Bose–Bose mixture on the zincblende lattice at filling 1/2 + 1/2

Each site of the infinite zincblende lattice (the diamond net, with A and B sites alternating) holds any number of bosons a and b, with n = n_a + n_b. An A site (1/2 of all) has 4 neighbours, and a B site has 4 neighbours.
H = −Σ_⟨ij⟩ K_ij + Σ u_i, with K_ij = a_i†a_j + ¼b_i†b_j + h.c. and u = 5n_a(n_a − 1) + 5n_b(n_b − 1) + 5n_a n_b, to which B sites add 8n.
Bound e, the lowest energy per site at mean density ⟨n_a⟩ = 1/2 and ⟨n_b⟩ = 1/2.

Bounds and percentage ranges are rounded outwards (lower ends down, upper ends up). Gaps and other percentages come from the printed numbers.

Anderson's bound writes H as a sum of overlapping cluster Hamiltonians h, each at least its lowest level. A chemical potential handles the density: replacing u by v = u − 2.2n_a − 3.7n_b shifts e by −2.95. Each h conserves N = Σ n, so small N can be diagonalized (levels at or near the minimum are rounded down, to certified floors). For the tail of large N, h is bounded by a sum of one-site floors, since K_ij ≤ κ_i + κ_j with κ = n_a + ¼n_b, and minimizing over the composition gives u ≥ (15/4)n² − 5n before the shift on B. Of the coefficients of n_a and n_b, the lower is used for n.
A bond, from A to B, has h = −K₁₂ + ¼v₁ + ¼v₂. On |0, ab⟩, |b, a⟩, |a, b⟩, |ab, 0⟩ it is [3.775, −1/4, −1, 0; −1/4, 0.525, 0, −1; −1, 0, 0.525, −1/4; 0, −1, −1/4, −0.225]. For N = 0…3 the lowest levels, with their (N_a, N_b), are 0, −0.964 (1, 0), −0.9657 (1, 1), 0.036 (2, 1). For whole n the floor is 0.9375n² − 2.8n ≥ 2n − 5.9625 on A and 0.9375n² − 0.8n ≥ 2n − 1.8625 on B, so h ≥ 2N − 7.825, which is at least 0.175 from N = 4 on. So e ≥ 2.95 + 2 × (−0.9657) ≥ 1.018.

For the star of bonds around a B site, let h be u − 4.35n_a − 4.47n_b at the centre, plus the mean of u − 4.35n_a − 4.47n_b − 4K over its 4 neighbours. For N = 0…9 the lowest levels, with their (N_a, N_b), are 0, −1.819 (1, 0), −3.373 (2, 0), −4.654 (3, 0), −5.591 (4, 0), −5.764 (4, 1), −5.7883 (4, 2), −5.786 (3, 4), −5.52 (4, 4), −4.542 (5, 4), and none is below −2.892 from there to N = 13. For whole n the floor is 3.75n² − 5.35n ≥ 3.2n − 4.8 on the centre and 0.9375n² − 3.3375n ≥ 3.2n − 11.175 on each of 4 tips, so h ≥ 3.2N − 49.5, which is at least −4.7 from N = 14 on. The stars add up to H with u replaced by u − 4.35n_a − 4.47n_b, so e ≥ 4.41 + 1/2 × (−5.7883) ≥ 1.515.

Trial states bound e from above. The best Gutzwiller product of one-site states that was found has probabilities P(0), P(1), … ≈ <0.001, 0.391, 0.570, 0.039, <0.001, … with |⟨a⟩| = 0.69 and |⟨b⟩| < 0.01 on A, and 0.666, 0.318, 0.016, <0.001, … with |⟨a⟩| = 0.56 and |⟨b⟩| < 0.01 on B. From its unrounded amplitudes, on-site energy 3.314 and hopping −1.56 give e ≤ 1.754. Products of clusters of 2 sites, holding 1/4 of the bonds, give 1.734. Those of 3 sites, holding 1/3 of the bonds, give 1.727.

In the table, a cluster's bonds first have equal weights within a class, each with its share of its ends. Then each u, n_a, n_b and bond gets its own weight. The chemical potential is optimized for every entry. Sectors up to the listed N are certified one by one, on symmetric states, which hold the lowest level by Perron–Frobenius. Gaps from the reweighted bounds to 1.727 are relative to T = 1.57, the size of the hopping energy in the cluster product.
clusters | sites | N ≤ | states in the largest sector | e ≥ (equal) | e ≥ (reweighted) | gap | seconds
bonds | 2 | 18 | 100 | 1.018 | 1.018 | 45% | 1
pairs of adjacent bonds | 3, 3 | 7 | 78 | 1.304 | 1.382 | 22% | 0.7
stars | 5, 5 | 16 | 12604 | 1.488 | 1.517 | 13% | 51

Once averaged over the lattice's symmetries, a state has the same ⟨n⟩, ⟨u⟩ and ⟨K⟩ throughout each class, and reweighting exploits that. The optimum of the equally weighted stars has these uncertified averages:
part | averages | its best share of the class's u or K
α: 1 A site of degree 4 | ⟨n⟩ = 1.64, ⟨u⟩ = 3.52 | <0.01
β: 4 B sites of degree 1 | ⟨n⟩ = 0.34, ⟨u⟩ = 2.82 | <0.01
4 bonds α–β | ⟨K⟩ = 0.88 | <0.01
γ: 1 B site of degree 4 | ⟨n⟩ = 0.36, ⟨u⟩ = 3.05 | 1.00
δ: 4 A sites of degree 1 | ⟨n⟩ = 1.66, ⟨u⟩ = 3.56 | 1.00
4 bonds γ–δ | ⟨K⟩ = 0.87 | 1.00
After reweighting, and leaving out any cluster whose bonds get almost no weight, ⟨u⟩ = 3.54 on A sites, ⟨u⟩ = 2.89 on B sites and ⟨K⟩ = 0.85 on bonds. Leaving the weights of n, of u or of the bonds unoptimized gives 1.501, 1.502 or 1.503. With all weights free, also making equivalent sites agree on every P(n) up to n = 4 adds nothing visible. Thus 1.517 ≤ e ≤ 1.727, and the Gutzwiller bound is too high by 1.7% to 16% of T.

With the hopping scaled by s, using reweighted pairs of adjacent bonds:
s | e ≥ | Gutzwiller e ≤
1/4 | 2.412 | 2.501
1/2 | 2.164 | 2.409
3/4 | 1.805 | 2.121
5/4 | 0.922 | 1.348
3/2 | 0.438 | 0.918
2 | −0.574 | 0.018
As e is concave in s, the true hopping energy at s = 1 is at least (−0.574 − 1.727)/1 = −2.301 and at most (1.727 − 2.412)/0.75 < −0.913.